Weighted clusters for the transverse-field Ising antiferromagnet on a bond-depleted face-centred cubic lattice, J = (1, 0.8, 0.8), h = 2

Spins 1/2 with Pauli matrices X, Y, Z sit on an infinite face-centred cubic lattice with 1/3 of its bonds removed. Its 3D cell has four sites (A1 to A4), and A2(−1,0,0) is A2 shifted by (−1,0,0) cells. Each cell's 16 bonds form three symmetry classes:
class 1, J₁ = 1: A1–A2, A1–A2(−1,0,0), A1–A2(0,1,0), A1–A2(−1,1,0), A3–A4, A3–A4(1,0,0), A3–A4(0,−1,0), A3–A4(1,−1,0) (making sheets)
class 2, J₂ = 0.8: A1–A3, A1–A3(−1,1,0), A2–A4(1,0,1), A2–A4(0,−1,1) (making chains)
class 3, J₃ = 0.8: A1–A1(1,0,0), A2–A2(0,1,0), A3–A3(0,1,0), A4–A4(1,0,0) (making chains)
H = Σ J ZᵢZⱼ − h Σ Xᵢ counts each bond once, with h = 2. Bound the ground-state energy per site, e.

Bounds are rounded outwards (lower ones down, upper ones up). Unless stated otherwise, gaps and percentages come from the printed numbers.

Let z₁, z₂, z₃ be the means of ⟨ZZ⟩ over each class and x that of ⟨X⟩ over the sites. Then e = 2z₁ + 0.8 z₂ + 0.8 z₃ − 2x. A site's X term anticommutes with its half of its bonds, of norm 3.6. Their squares add, so e ≥ −√(2² + 3.6²) ≥ −4.1183.

Any state bounds e from above. These repeat a unit along the given cell vectors, perhaps with commuting or disjoint gates on top, so that interval arithmetic can evaluate them on the infinite lattice.
optimized unit | repeated by | e ≤
four unentangled spins | (1,0,0) (0,1,0) (0,0,1) | −2.5 + 10⁻⁶
four spins with 16 commuting gates exp(−iθSᶻSᶻ), one a bond, in local axes | (1,0,0) (0,1,0) (0,0,1) | −2.5160
one 16-site cluster | (2,−2,0) (1,1,0) (0,0,1) | −2.5087
one 16-site cluster joined by four 4-site gates | (2,−2,0) (1,1,0) (0,0,1) | −2.5143

For Anderson's cluster bound, spread one cell's total couplings, 8 for z₁, 3.2 for z₂, 3.2 for z₃ and −8 for x, over the matching terms in a cluster, to make an operator W. Averaged over its symmetry copies, ⟨W⟩ = 4e in the ground state, so e ≥ λ/4 for its lowest eigenvalue λ. The weights can be tuned, and other terms added with weights that cancel over equivalent places, since neither changes that average. These are five of 38 clusters tried with tuned weights, each the best trade-off of bound and simplicity in its size range, except III, picked as a weaker contrast:
I, a triangle with three of its 16 neighbours: A1, A2, A1(1,0,0), A2(0,1,0), A3, A1(1,−1,0)
II, a tetrahedron with four of its 20 neighbours: A1, A2, A1(1,0,0), A2(0,1,0), A3, A3(0,1,0), A4(0,0,1), A4(1,0,1)
III, a square with four of its 20 neighbours: A1, A3, A3(0,1,0), A1(1,0,0), A2, A4, A2(0,1,0), A4(1,0,0)
IV, A1 with its eight neighbours and two further sites: A1, A2(−1,0,0), A2(0,1,0), A4(0,0,1), A1(1,0,0), A1(−1,0,0), A2, A2(−1,1,0), A3, A3(−1,1,0), A4
V, A1 with its eight neighbours and three further sites: A1, A2(−1,0,0), A2(0,1,0), A4(0,0,1), A1(1,0,0), A1(−1,0,0), A2, A2(−1,1,0), A3, A3(−1,1,0), A1(0,1,0), A1(0,−1,0)

The table has certified lower bounds on e, with the number of free weights in brackets. The gap is from a row's best bound to the best trial state's energy, relative to that energy's magnitude, 2.5160.
cluster | sites | bonds by class | equal weights | tuned weights | added pair terms | added three-site terms | gap | seconds
I | 6 | 5+2+2 | −2.7548 | −2.6314 (11) | −2.6078 (23) | −2.6065 (55) | 3.6% | 0.2
II | 8 | 4+4+4 | −2.9912 | −2.5967 (2) | −2.5967 (4) | −2.5967 (11) | 3.2% | 0.2
III | 8 | 8+2+4 | −2.6786 | −2.6051 (3) | −2.5968 (7) | −2.5967 (14) | 3.2% | 0.3
IV | 11 | 10+4+4 | −2.7527 | −2.5527 (12) | −2.5349 (42) | not run | 0.75% | 4
V | 12 | 12+4+4 | −2.7221 | −2.5506 (13) | −2.5347 (63) | not run | 0.74% | 15
On V, tuned weights close 83% of the gap from −2.7221 and added pair terms 7.7%.

Number the sites of IV from 1 to 11. Each row's terms share its weight evenly.
for | terms | equal weight | mean in a ground state of that W | tuned weight
z₁ | 1–2, 1–3 | 1.6 | −0.546 | 3.39
z₁ | 1–7, 1–8 | 1.6 | −0.138 | 2.68
z₁ | 2–6, 3–5 | 1.6 | −0.096 | 1.13
z₁ | 5–7, 6–8 | 1.6 | −0.310 | 0.7
z₁ | 9–11, 10–11 | 1.6 | −0.750 | 0.1
z₂ | 1–9, 1–10 | 1.6 | −0.793 | 2.42
z₂ | 2–4, 3–4 | 1.6 | −0.645 | 0.78
z₃ | 1–5, 1–6 | 1.6 | −0.138 | 1.42
z₃ | 2–8, 3–7 | 1.6 | −0.096 | 1.78
x | 1 | −8/11 | 0.377 | −4.09
x | 2, 3 | −16/11 | 0.645 | −1.66
x | 4 | −8/11 | 0.632 | −0.36
x | 5, 6 | −16/11 | 0.878 | −0.06
x | 7, 8 | −16/11 | 0.878 | −0.57
x | 9, 10 | −16/11 | 0.529 | −1.23
x | 11 | −8/11 | 0.544 | −0.03
Equal weights let z₁ be −0.750 on 9–11 but −0.096 on the equivalent 2–6. Tuning gives these two terms the weights 0.050 and 0.57, and both means become −0.563 in a mixture of the tuned W's lowest states. With these rounded weights, interval Cholesky factorization proves W ≥ −10.2107, so e ≥ −2.5527.

That optimum still tells apart operators that the lattice makes equivalent. Added terms equalize the sets (a), (b) and (c) in turn, each the best of up to four tried, using seven of the 30 further free weights.
set | added terms | mean just before its turn | weight
(a) | Y₁Y₅, Y₁Y₆ | 0.043 | −0.507
(a) | Y₂Y₈, Y₃Y₇ | 0.134 | 0.507
(b) | Y₁Y₂, Y₁Y₃ | 0.110 | −0.244
(b) | Y₁Y₇, Y₁Y₈ | 0.107 | 0.139
(b) | Y₃Y₅, Y₂Y₆ | 0.140 | 0.21
(b) | Y₅Y₇, Y₆Y₈ | 0.216 | 0.161
(b) | Y₉Y₁₁, Y₁₀Y₁₁ | 0.051 | −0.266
(c) | Z₁Z₄ | 0.565 | −0.189
(c) | Z₁Z₁₁ | 0.568 | −0.301
(c) | Z₇Z₉, Z₈Z₁₀ | 0.619 | 0.49
The 16 earlier weights are now 2.875, 3.574, 0.952, 0.867, −0.268, 3.064, 0.136, 1.022, 2.178, −4.933, −0.766, −0.158, −0.337, −0.702, −1.089, −0.015. With this rounding, W ≥ −10.1496, so e ≥ −2.5374, a gain of 0.0153. With unrounded weights, the three steps bring 48.5%, 30.4% and 21.1% of the gain. The table's −2.5349 comes from a separate certificate, with all 42 free weights tuned to seven decimals.

The best lower bound is the table's entry for V with added pair terms, whose certificate isn't printed. So −2.5347 ≤ e ≤ −2.5160, which is 0.0160 to 0.0347 below the unentangled state's −2.5.
uncertified mean | optimum of cluster V | best trial state | difference × coefficient in e
z₁ | −0.6364 | −0.7189 | −0.1650
z₂ | −0.6593 | −0.7165 | −0.0458
z₃ | 0.5684 | 0.7004 | 0.1056
x | 0.5946 | 0.5326 | 0.1240
The last column adds up to 0.0188, which differs from cluster V's gap of 0.0187 owing to rounding.

Retuning cluster IV, without added terms, at other values of h gives these bounds, beside its uncertified means:
h | e ≥ | z₁ | z₂ | z₃ | x
0.5 | −2.0314 | −0.98 | −0.98 | 0.98 | 0.13
1 | −2.1269 | −0.93 | −0.93 | 0.93 | 0.26
1.5 | −2.2929 | −0.83 | −0.83 | 0.80 | 0.41
2.5 | −2.9199 | −0.30 | −0.41 | 0.04 | 0.81
3 | −3.3450 | −0.21 | −0.31 | −0.07 | 0.88
4 | −4.2543 | −0.14 | −0.21 | −0.09 | 0.93
Used as a trial state at another h, the original ground state has energy e + (−x)(h − 2), which can't be below that row's bound. Since e ≤ −2.5160, h = 2.5 gives x ≤ (−2.9199 + 2.5160)/(−0.5) ≤ 0.808 and h = 1.5 gives x ≥ (−2.2929 + 2.5160)/0.5 ≥ 0.446.